Handy–Bessis bounds for a superconducting island with Josephson energy −6 cos φ − 6 cos 2φ − 0.8 cos 3φ

A superconducting island has H = 4n² + V in units of its charging energy e²/2C, with V = −6 cos φ − 6 cos 2φ − 0.8 cos 3φ. The phase φ has period 2π, and n = −i d/dφ counts Cooper pairs, with no cut-off. V has a local minimum of −12.8 at φ = 0; a local minimum of 0.800 at φ = π; local maxima of 6.28 at φ ≈ ±1.73. Bound the lowest level, E₀.

Bounds, including derived ones, are rounded outwards (lower ones down, upper ones up). Widths come from the printed numbers.

The lowest state has no node, so cₜ = ∫ψ cos tφ dφ are the moments of a positive measure. For a test function h, (H − E)h = R with
  R = −4h″ + (−6 cos φ − 6 cos 2φ − 0.8 cos 3φ − E)h.
At E = E₀, ∫Rψ dφ = 0. Taking h = cos tφ gives
  −0.4cₜ₊₃ − 3cₜ₊₂ − 3cₜ₊₁ + [4t² − E]cₜ − 3cₜ₋₁ − 3cₜ₋₂ − 0.4cₜ₋₃ = 0
With c₀ = 1, in terms of E, c₁ and c₂,
  c₃ = −1.25E − 7.5c₁ − 7.5c₂
  c₄ = −7.5 + 9.375E + 58.75c₁ − 2.5Ec₁ + 47.75c₂
  c₅ = (780 − 975E − 6286c₁ + 300Ec₁ − 4190c₂ − 40Ec₂)/16
  c₆ = (−9932 + 8775E + 100E² + 58350c₁ − 3300Ec₁ + 29550c₂ + 1200Ec₂)/32
  c₇ = (48780 − 4575E − 3000E² − 81534c₁ + 5500Ec₁ + 400E²c₁ + 174530c₂ − 24440Ec₂)/64

Their Toeplitz matrix must be positive. Where that fails, some h has R > 0, which the integral above forbids at E₀. At E = −7,
  h = 10 + 5 cos φ + 4 cos 2φ + cos 3φ
  h″ = −5 cos φ − 16 cos 2φ − 9 cos 3φ
  R = 42.6 − 36.6 cos φ + 12 cos 2φ + 8 cos 3φ − 17 cos 4φ − 4.6 cos 5φ − 0.4 cos 6φ
R is positive, with minimum 4.0 at φ ≈ ±1.34. As h > 0 too, the local energy E + R/h exceeds E, and E₀ > −7 (Barta).
At E = −5.53,
  h = 101 + 111 cos φ + 50 cos 2φ + 14 cos 3φ + 3 cos 4φ + cos 5φ
  h″ = −111 cos φ − 200 cos 2φ − 126 cos 3φ − 48 cos 4φ − 25 cos 5φ
  R = 69.93 − 94.37 cos φ + 41.7 cos 2φ + 5.62 cos 3φ − 30.81 cos 4φ + 34.53 cos 5φ − 17.6 cos 6φ − 4.2 cos 7φ − 0.4 cos 8φ
R is positive, with minimum 1.0 at φ ≈ ±0.858. Also h > 0, so E₀ > −5.53.
At E = −3.5,
  h = −3 − 8 cos φ − 2 cos 2φ − cos 3φ
  h″ = 8 cos φ + 8 cos 2φ + 9 cos 3φ
  R = 19.9 − 8.2 cos φ + 9.2 cos 2φ − 7.1 cos 3φ + 12.2 cos 4φ + 3.8 cos 5φ + 0.4 cos 6φ
R is positive, with minimum 3.5 at φ ≈ ±0.708. Here h changes sign at φ ≈ ±1.81. Kept only where h < 0, so that hR < 0, the test function is a trial state of energy below E, so E₀ < −3.5.
At E = −5.3,
  h = −106 − 146 cos φ − 56 cos 2φ − 17 cos 3φ − 4 cos 4φ − cos 5φ
  h″ = 146 cos φ + 224 cos 2φ + 153 cos 3φ + 64 cos 4φ + 25 cos 5φ
  R = 51 − 40.8 cos φ + 3 cos 2φ + 3.7 cos 3φ + 3.2 cos 4φ − 19.9 cos 5φ + 21.8 cos 6φ + 4.6 cos 7φ + 0.4 cos 8φ
R is positive, with minimum 3.9 at φ ≈ ±0.431. Here h < 0, so the local energy E + R/h is below E, and E₀ < −5.3.
The table has the best bounds found as more moments are used, each with an exactly checked h. Diagonalization guides the search for E. The interval's width is relative to the first excitation energy, E₁ − E₀ ≈ 10.1.

moments up to | largest parity block | E₀ | width | seconds
harmonic 4 | 3 | [−11.2, 6.1] | 1.7 | 0.04
harmonic 6 | 4 | [−6.5, −4.1] | 0.24 | 0.03
harmonic 8 | 5 | [−5.50, −5.34] | 0.016 | 0.05
harmonic 10 | 6 | [−5.4237, −5.4182] | 5.4×10⁻⁴ | 0.04
harmonic 12 | 7 | [−5.42100, −5.42087] | 1.3×10⁻⁵ | 0.07
harmonic 14 | 8 | [−5.4209354, −5.4209333] | 2.1×10⁻⁷ | 0.09
harmonic 16 | 9 | [−5.4209344, −5.4209343] | 9.9×10⁻⁹ | 0.09

Perturbation theory about the free island multiplies its lowest state by 1 + h₁ + h₂ + …, with
  h₁ = (540 cos φ + 135 cos 2φ + 8 cos 3φ)/360
  h₂ = (7570800 cos φ + 1674000 cos 2φ + 810000 cos 3φ + 145125 cos 4φ + 11232 cos 5φ + 320 cos 6φ)/5184000
Its partial sums, of the terms as rounded, compare with the best bounds on E₀ as follows.

order | energy term | sum | (sum − nearer bound)/(E₁ − E₀)
0 and 1 | 0 | 0 | 0.54
2 | −10141/1800 ≈ −5.634 | −5.634 | −0.021
3 | −433/80 ≈ −5.413 | −11.047 | −0.56
4 | ≈ 1.171 | −9.876 | −0.44
5 | ≈ 13.818 | 3.942 | 0.93
6 | ≈ 15.938 | 19.880 | 2.5

Let E* be the lowest level for V = −6 cos φ − 3 cos 2φ − 0.8 cos 3φ. With test functions h,
  R = −4h″ + (−6 cos φ − 3 cos 2φ − 0.8 cos 3φ − E)h
  −0.4cₜ₊₃ − 1.5cₜ₊₂ − 3cₜ₊₁ + [4t² − E]cₜ − 3cₜ₋₁ − 1.5cₜ₋₂ − 0.4cₜ₋₃ = 0
  c₃ = −1.25E − 7.5c₁ − 3.75c₂
  c₄ = (−120 + 75E + 550c₁ − 40Ec₁ + 89c₂)/16
  c₅ = (1560 − 525E − 5194c₁ + 600Ec₁ + 3025c₂ − 160Ec₂)/64
At E = −4.03,
  h = 234.6 + 257 cos φ + 83 cos 2φ + 21 cos 3φ + 4 cos 4φ + cos 5φ
  h″ = −257 cos φ − 332 cos 2φ − 189 cos 3φ − 64 cos 4φ − 25 cos 5φ
  R = 41.538 − 44.69 cos φ + 15.49 cos 2φ + 4.95 cos 3φ − 21.18 cos 4φ + 27.33 cos 5φ − 17.4 cos 6φ − 3.1 cos 7φ − 0.4 cos 8φ
R is positive, with minimum 2.5 at φ = 0. Also h > 0, so E* > −4.03.
At E = −3.93,
  h = −260 − 303 cos φ − 95 cos 2φ − 24 cos 3φ − 5 cos 4φ − cos 5φ
  h″ = 303 cos φ + 380 cos 2φ + 216 cos 3φ + 80 cos 4φ + 25 cos 5φ
  R = 39.3 − 27.29 cos φ − 3.25 cos 2φ + 5.68 cos 3φ − 0.95 cos 4φ − 14.93 cos 5φ + 20.1 cos 6φ + 3.5 cos 7φ + 0.4 cos 8φ
R is positive, with minimum 1.4 at φ ≈ ±0.431. Here h < 0, so the local energy E + R/h is below E, and E* < −3.93.
Moments up to harmonic 16 put E* in [−3.9820761, −3.9820760], and E* − E₀ in [1.4388582, 1.4388584].